Ground-state bootstrap of an anharmonic well in a magnetic field

A spinless particle of unit mass and charge moves in ℝ³, with ħ = 1, in a uniform field B = 0.5 along z. H = ½(p − A)² + V, with A = ½B(−y, x, 0) and
  V = −0.25(x² + y² + z²) + 0.25(x² + y² + z²)² − 0.25(x²y² + x²z² + y²z²) + 3xyz.
Bound the ground energy E₀ on both sides.

Bounds, including those on V and trial energies, are rounded outwards (lower ones down, upper ones up). Widths and growth factors come from the printed numbers.

Expanded,
  H = 0.5p_x² + 0.5p_y² + 0.5p_z² − 0.25xp_y + 0.25yp_x + 0.25x⁴ + 0.25x²y² + 0.25x²z² + 0.25y⁴ + 0.25y²z² + 0.25z⁴ + 3xyz − 0.21875x² − 0.21875y² − 0.25z².
Means are averaged over the symmetries (x, y) → (−x, −y); (y, z) → (−y, −z) with complex conjugation; (x, y, z) → (y, −x, −z). The equations of motion are
  i[H, x] = p_x + 0.25y
  i[H, y] = p_y − 0.25x
  i[H, z] = p_z
  i[H, p_x] = 0.25p_y − x³ − 0.5xy² − 0.5xz² − 3yz + 0.4375x
  i[H, p_y] = −0.25p_x − 0.5x²y − y³ − 0.5yz² − 3xz + 0.4375y
  i[H, p_z] = −0.5x²z − 0.5y²z − z³ − 3xy + 0.5z
and stationarity gives
  O = xp_x: (16⟨p_x²⟩ + 4⟨xp_y⟩ + 4⟨yp_x⟩ − 16⟨x⁴⟩ − 8⟨x²y²⟩ − 8⟨x²z²⟩ − 48⟨xyz⟩ + 7⟨x²⟩)/16 = 0
  O = yp_y: (16⟨p_y²⟩ − 4⟨xp_y⟩ − 4⟨yp_x⟩ − 8⟨x²y²⟩ − 16⟨y⁴⟩ − 8⟨y²z²⟩ − 48⟨xyz⟩ + 7⟨y²⟩)/16 = 0
  O = zp_z: ⟨p_z²⟩ − 0.5⟨x²z²⟩ − 0.5⟨y²z²⟩ − ⟨z⁴⟩ − 3⟨xyz⟩ + 0.5⟨z²⟩ = 0
No operator lowers the ground energy, so ⟨O†[H, O]⟩ ≥ 0:
  O = x − iy: −⟨xp_y⟩ + ⟨yp_x⟩ + 0.25⟨x²⟩ + 0.25⟨y²⟩ + 1 ≥ 0
  O = p_x + ip_y: (−4⟨p_x²⟩ − 4⟨p_y²⟩ + 16⟨x³p_y⟩ − 8⟨x²yp_x⟩ + 8⟨xy²p_y⟩ + 8⟨xz²p_y⟩ − 16⟨y³p_x⟩ − 8⟨yz²p_x⟩ − 48⟨xzp_x⟩ + 48⟨yzp_y⟩ − 7⟨xp_y⟩ + 7⟨yp_x⟩ + 28⟨x²⟩ + 28⟨y²⟩ + 8⟨z²⟩ − 7)/16 ≥ 0
  O = p_x − ip_y: (4⟨p_x²⟩ + 4⟨p_y²⟩ − 16⟨x³p_y⟩ + 8⟨x²yp_x⟩ − 8⟨xy²p_y⟩ − 8⟨xz²p_y⟩ + 16⟨y³p_x⟩ + 8⟨yz²p_x⟩ + 48⟨xzp_x⟩ − 48⟨yzp_y⟩ + 7⟨xp_y⟩ − 7⟨yp_x⟩ + 28⟨x²⟩ + 28⟨y²⟩ + 8⟨z²⟩ − 7)/16 ≥ 0
  O = p_x − ix: (−32⟨p_x²⟩ + 8⟨xp_y⟩ − 8⟨yp_x⟩ − 32⟨x⁴⟩ − 16⟨x²y²⟩ − 16⟨x²z²⟩ − 96⟨xyz⟩ + 62⟨x²⟩ + 8⟨y²⟩ + 8⟨z²⟩ + 9)/32 ≥ 0
  O = p_z − iz: −⟨p_z²⟩ − 0.5⟨x²z²⟩ − 0.5⟨y²z²⟩ − ⟨z⁴⟩ − 3⟨xyz⟩ + 0.25⟨x²⟩ + 0.25⟨y²⟩ + 2⟨z²⟩ + 0.25 ≥ 0
Products of x and p are Weyl-ordered.

The lowest Landau level and V ≥ −4.401, which a sum of squares proves, give E₀ ≥ −4.151. With mixed moments, H equals −3 + Σ v†Gv, where the positive pivots of G's Gaussian elimination show that it is a sum of squares:
  v = (z², y², x², 1), G = [0.25, 0.125, −0.088, −0.785; 0.125, 0.25, −0.102, −0.749375; −0.088, −0.102, 0.25, −0.135825; −0.785, −0.749375, −0.135825, 4.708], pivots ≈ 0.25, 0.19, 0.20, 0.21
    v†Gv = 0.25x⁴ − 0.204x²y² − 0.176x²z² + 0.25y⁴ + 0.25y²z² + 0.25z⁴ − 0.27165x² − 1.49875y² − 1.57z² + 4.708
  v = (p_z, ixy, iz), G = [0.5, −0.469, −0.802; −0.469, 0.454, 0.772; −0.802, 0.772, 1.32], pivots ≈ 0.50, 0.014, 0.0060
    v†Gv = 0.5p_z² + 0.454x²y² + 1.544xyz + 1.32z² − 0.802
  v = (p_y, ip_x, ixz, iy, x), G = [0.5, −0.135, −0.437, −0.783, −0.125; −0.135, 0.5, 0, 0.125, 0.123; −0.437, 0, 0.426, 0.728, 0.0866; −0.783, 0.125, 0.728, 1.28, 0.179; −0.125, 0.123, 0.0866, 0.179, 0.0529], pivots ≈ 0.50, 0.46, 0.014, 0.0043, 0.0045
    v†Gv = 0.5p_x² + 0.5p_y² − 0.25xp_y + 0.25yp_x + 0.426x²z² + 1.456xyz + 0.0529x² + 1.28y² − 0.906
So E₀ ≥ −3.

By themselves, squares O†O with O above weight 2 add nothing, since their leading terms can't cancel. They count in the rows that impose both ⟨O†O⟩ ≥ 0 and ⟨O†[H, O]⟩ ≥ 0. The weights are 1 for x, y and z and 2 for each momentum. The table has the least and greatest ⟨H⟩ that the constraints allow, for all O up to a weight, from exactly checked semidefinite duals. The width between them is relative to E₀ − min V ≈ 4.45.

constraints | free moments | lower | upper | width | seconds
squares only | 12 | −2.43 | none | — | 0.05
both, weight 2 | 13 | −2.43 | 1.62 | 0.91 | 0.1
both, weight 3 | 34 | −0.30 | 1.00 | 0.29 | 0.4
both, weight 4 | 70 | 0.014 | 0.61 | 0.13 | 3
both, weight 5 | 138 | 0.0457 | 0.119 | 0.016 | 27

A trial state with 34 oscillator states a mode gives E₀ ≤ 0.0483. With constraints left out at weight 4, each bound's distance from the opposite end of the best interval, [0.0457, 0.0483], grows by the factor in brackets:

restriction | lower | upper
momenta appear in no product | −1.09 (×33) | 1.39 (×2.4)
no product of two momenta | −0.08 (×3.7) | 0.66 (×1.1)
no O above weight 2 mixes variables | −1.08 (×33) | 1.42 (×2.4)
⟨O†[H, O]⟩ ≥ 0 only to weight 3, stationarity kept | −0.30 (×10) | 1.00 (×1.7)
⟨O†O⟩ only to weight 3 | −0.24 (×8.4) | 0.79 (×1.3)

With ⟨H⟩ at most the trial state's energy, the constraints bound other means, beside uncertified values.

mean of | certified at weight 4 | an optimum with squares only
L = xp_y − yp_x | [0.77, 1.00] | 1.13
x² + y² | [3.75, 4.34] | 5.25
(x² + y²)² | [18.6, 22.5] | 27.54

The trial states (x + iy)ᵐ exp(−(x² + y²)/4v − z²/1.76) have energies
  m = 0: 0.25/v + 17561/55000 − 0.2175v + 1.75v² ≤ 1.131 at v = 0.44
  m = 1: 0.5/v + 3811/55000 − 0.435v + 5.25v² ≤ 1.978 at v = 0.38
At B = 0, weight 4 and a trial state put the ground energy in [−0.005, 0.032], so the diamagnetic shift is in [0.0137, 0.0533]. In other fields, at weight 4:

B | E₀ | ⟨xp_y − yp_x⟩
0.25 | [0.001, 0.60] | [0.09, 0.52]
0.75 | [0.03, 0.63] | [0.3, 1.5]
1 | [0.06, 0.67] | [0.5, 2.0]